Exact dimer ground states of a spin-(1, 1, ½, ½) chain with two dimers per cell

Each cell n ∈ ℤ has spins aₙ, bₙ, cₙ and dₙ of lengths 1, 1, ½ and ½ (ħ = 1), in that order. With Tₙ = aₙ + bₙ and Uₙ = cₙ + dₙ,

H = D + λV, D = Σₙ [0.5 Tₙ² + 0.5 Uₙ²], V = Σₙ [cₙ·Tₙ + dₙ·Uₙ₊₁ + bₙ·Uₙ].

Singlets on these dimers have energy 0. Bracket the range −λ₋ ≤ λ ≤ λ₊ in which no state is lower.

Bounds are rounded outwards (lower ones down, upper ones up), but values after ≈ are rounded to the nearest. Percentages come from the printed bounds.

If C is a spin, or a sum of spins, outside a dimer of total spin T, and has length at most ℓ, then −r T²/2 ≤ C·T ≤ ℓ T²/2, with r = 1 for ℓ = ½ and ℓ + 1 otherwise, the triplet being the worst case. H ≥ 0 as long as each dimer's term in D pays for its terms in λV.

For λ > 0, the terms of V, grouped by dimer, obey cₙ·Tₙ ≥ −Tₙ²/2 and (dₙ₋₁ + bₙ)·Uₙ ≥ −(5/2) Uₙ²/2, so λ₊ ≥ 2/5. H is also the sum of the translates of

0.5 T₂² + 0.5 U₂² + λ[c₂·T₂ + d₁·U₂ + b₂·U₂],

which on d₁…d₂ first turns negative at |λ| = 0.5393 for total spin ½, 0.8273 for 3/2 and 1.8511 for 5/2 (and no sooner for any other), so λ₊ ≥ 0.539.

Any state with ⟨λV⟩ < 0 wins once |λ| > ⟨D⟩/|⟨V⟩|. Trial states that gained little or nothing are left out. As a product state that repeats every two cells, couple a₁ + c₁ (spin 3/2) with b₁ to total spin ½, pointing up, so that ⟨a₁·b₁⟩ = −5/3, ⟨b₁·c₁⟩ = −5/6, ⟨aᶻ₁⟩ = 5/9, ⟨cᶻ₁⟩ = 5/18 and ⟨bᶻ₁⟩ = −1/3; likewise a₂ + c₂ with b₂, pointing up; couple d₁ with d₂ to a singlet, so that ⟨d₁·d₂⟩ = −3/4. Per cell this has ⟨D⟩ = 13/12 and ⟨V⟩ = −37/24, so λ₊ ≤ 26/37 ≈ 0.7027. The best state of a finite run, with singlets elsewhere, gives λ₊ ≤ 0.6842 on c₁…d₂ (total spin 1), 0.6308 on a₁…d₂ (1) and 0.6136 on c₁…d₃ (1). Matrix-product states of bond dimension χ give λ₊ ≤ 1.1596/2.0025 ≤ 0.5791 (χ = 8) and 1.0178/1.7744 ≤ 0.5737 (χ = 16). Sharing each term among its copies in a cluster, equally or optimally, gives these lower bounds on λ₊:

best cluster tried of each length | equal shares | optimized | short of 0.5737 by | time
d₁…d₂ | 0.539 | 0.539 | 6.0% | 0.03 s
d₁…a₃ | 0.539 | 0.539 | 6.0% | 0.04 s
b₁…d₂ | 0.486 | 0.539 | 6.0% | 0.06 s
a₁…d₂ | 0.503 | 0.541 | 5.7% | 0.2 s
d₁…d₃ | 0.539 | 0.557 | 2.9% | 0.7 s
d₁…a₄ | 0.539 | 0.557 | 2.9% | 8 s

So 0.557 ≤ λ₊ ≤ 0.5737. The lower bound comes from the row d₁…d₃, and the upper from the state with χ = 16, by separate certificates that are not printed.

For λ < 0, the terms of −V, grouped by dimer, obey −cₙ·Tₙ ≥ −(1/2) Tₙ²/2 and −(dₙ₋₁ + bₙ)·Uₙ ≥ −(3/2) Uₙ²/2, so λ₋ ≥ 2/3. H is also the sum of the translates of

0.5 T₂² + 0.5 U₂² + λ[c₂·T₂ + d₁·U₂ + b₂·U₂],

which on d₁…d₂ first turns negative at |λ| = 2.3171 for total spin ½, 0.9140 for 3/2, 1.1664 for 5/2 and 1.6000 for 7/2, so λ₋ ≥ 0.914.

As a product state that repeats every cell, couple b₁ + d₁ (spin 3/2) with a₁ to total spin ½, pointing up, so that ⟨a₁·b₁⟩ = −5/3, ⟨a₁·d₁⟩ = −5/6, ⟨bᶻ₁⟩ = 5/9, ⟨dᶻ₁⟩ = 5/18 and ⟨aᶻ₁⟩ = −1/3; point c₁ up. Per cell this has ⟨D⟩ = 11/9 and ⟨V⟩ = 179/162, so λ₋ ≤ 198/179 ≈ 1.1061. Finite runs give λ₋ ≤ 1.0724 on c₁…d₂ (total spin 1), 1.0076 on a₁…d₂ (1) and 0.9750 on c₁…d₃ (1). Matrix-product states give λ₋ ≤ 1.3127/1.3579 ≤ 0.9668 (χ = 4), 1.2075/1.2680 ≤ 0.9523 (χ = 8) and 0.82831/0.87998 ≤ 0.9413 (χ = 16). Clusters give these lower bounds on λ₋:

best cluster tried of each length | equal shares | optimized | short of 0.9413 by | time
d₁…d₂ | 0.914 | 0.914 | 2.9% | 0.04 s
d₁…a₃ | 0.914 | 0.914 | 2.9% | 0.05 s
b₁…d₂ | 0.795 | 0.914 | 2.9% | 0.06 s
a₁…d₂ | 0.779 | 0.919 | 2.4% | 0.2 s
d₁…d₃ | 0.914 | 0.925 | 1.7% | 0.8 s
d₁…a₄ | 0.914 | 0.925 | 1.7% | 8 s

So 0.925 ≤ λ₋ ≤ 0.9413. The lower bound comes from the row d₁…d₃, and the upper from the state with χ = 16, by separate certificates that are not printed.